A moment hierarchy for spins 1/2 on a trivalent cage of 6 quadrilaterals and 14 hexagons

All 36 sites have spin s = 1/2. H = Σ J Sᵢ·Sⱼ over 54 bonds:
J = 1 on the path 1–2–…–36, 1–4, 1–24, 2–21, 3–12, 5–10, 6–25, 7–28, 8–35, 9–16, 11–14, 13–20, 15–18, 17–36, 19–32, 22–31, 23–26, 27–30, 29–34, 33–36
It has 6.9×10¹⁰ states and 24 site symmetries. Enclose its ground-state energy E₀.

Bounds are rounded outwards (lower ones down, upper ones up). Gaps and percentages come from the printed bounds.

Luttinger–Tisza. The matrix J has det(x − J) = (x + 3)(x + 1)³(x − 1)³(x − 3)(x² − 3)²(x² + 2x − 1)(x² − 2x − 1)(x² + x − 1)²(x² − x − 1)²(x³ − 6x + 3)²(x³ − 6x − 3)². Its lowest eigenvalue is −3, so J + μ ⪰ 0 for μ = 3. Then H + ½Σ μSᵢ² is a sum of squares, and E₀ ≥ −½Σ μ s(s+1) = −½(36×3×0.75) ≥ −40.500. With s² instead, unentangled states have ⟨H⟩ ≥ −13.500.

Or split H into solvable pieces and their symmetry images, and add up the minima. S(A) sums the spins on the sites A:
  0.5 S₁·S(2,4,24) ≥ −0.5×(1/2)×(3/2 + 1) = −0.625 [12 images]
  0.5 S₂·S(1,3,21) ≥ −0.5×(1/2)×(3/2 + 1) = −0.625 [12 images]
  0.5 S₅·S(4,6,10) ≥ −0.5×(1/2)×(3/2 + 1) = −0.625 [12 images]
Pairs in several pieces get their full J: 2×0.5 = 1 on 1–2, 1–24, 2–21, 5–6 (and pairs equivalent by symmetry). So E₀ ≥ −12×0.625 − 12×0.625 − 12×0.625 = −22.5. Luttinger–Tisza's optimum would make 0.5 S₁·S(2,4,24) ≈ −1.12, below its minimum.

Singlets on 1–24, 2–21, 3–12, 4–5, 6–25, 7–28, 8–35, 9–16, 10–11, 13–20, 14–15, 17–36, 18–19, 22–31, 23–26, 27–30, 29–34, 32–33 give E₀ ≤ −18×0.75 = −13.5.

Matrix-product states of spin 0 keeping 10, 30, 100 and 300 multiplets (32 s) certify E₀ ≤ −19.505, −19.937, −20.050 and −20.057. From below, minimize ⟨H⟩ over moments that obey ⟨O†O⟩ ≥ 0 for O in a growing span of operators, and two commutator conditions that any ground state meets. Quadratics are Sᵢ·Sⱼ, Sᵢ×Sⱼ and the symmetric traceless tensors SᵢᵃSⱼᵇ. Gaps are relative to the best trial energy, −20.057:
  the identity and the 36 spins, which is Luttinger–Tisza with the best μ (43 moments, <0.1 s): E₀ ≥ −40.500, gap 102%
  + quadratics on the 54 bonds (261 moments, 0.2 s): E₀ ≥ −21.244, gap 5.9%
  + quadratics on 150 pairs within distance 2 (1381 moments, 5 s): E₀ ≥ −21.044, gap 4.9%
  + ⟨[H, Sᵢ·Sⱼ×Sₖ]⟩ = 0 on connected sites (1381 moments, 5 s): no gain at this precision
  + ⟨[O†, [H, O]]⟩ ≥ 0 on bonds (1381 moments, 6 s): E₀ ≥ −20.839, gap 3.9%
  + Sᵢ(Sⱼ·Sₖ) and Sᵢ·Sⱼ×Sₖ on connected sites (4861 moments, 53 s): E₀ ≥ −20.326, gap 1.3%
So −0.5647 ≤ E₀/36 ≤ −0.5571. Entanglement gains at least −13.5 + 20.057 = 6.557, and the enclosure's width, 0.269, is 4.1% of that.

The quadratics gain 19.456 in reaching −21.044. That bound barely changes without Sᵢ·Sⱼ, falls to −21.756 (4% of the gain lost) without Sᵢ×Sⱼ and barely changes without the tensors.

Uncertified mean ⟨Sᵢ·Sⱼ⟩ in the last relaxation (trial state in brackets), for 180 of the 630 pairs:
  distance 1: −0.397 (−0.396) on 24 pairs like 1–2, −0.342 (−0.330) on 6 pairs like 1–24, −0.352 (−0.340) on 12 pairs like 2–21, −0.378 (−0.375) on 12 pairs like 5–6
  distance 2: 0.225 (0.220) on 6 pairs like 1–3, 0.193 (0.178) on 24 pairs like 1–5, 0.185 (0.170) on 24 pairs like 1–23
  distance 3: −0.196 (−0.165) on 24 pairs like 1–6
  distance 4: 0.161 (0.126) on 24 pairs like 1–7
  distance 5: −0.153 (−0.119) on 24 pairs like 1–8
The pieces' gap of 12% arises as the trial state's unrounded correlations give 0.5 S₁·S(2,4,24) ≈ −0.56 against −0.625, 0.5 S₂·S(1,3,21) ≈ −0.57 against −0.625 and 0.5 S₅·S(4,6,10) ≈ −0.55 against −0.625.

With ⟨H⟩ at most the trial energy, quadratics and commutators certify that in any ground state ⟨Sᵢ·Sⱼ⟩, averaged over the 6 pairs like 1–24, is in [−0.485, −0.146], out of [−0.75, 0.25]. Likewise S(S+1) ≤ 14.9, so the total spin is at most 3. As no loop is frustrated, Lieb–Mattis does better, and gives exactly 0.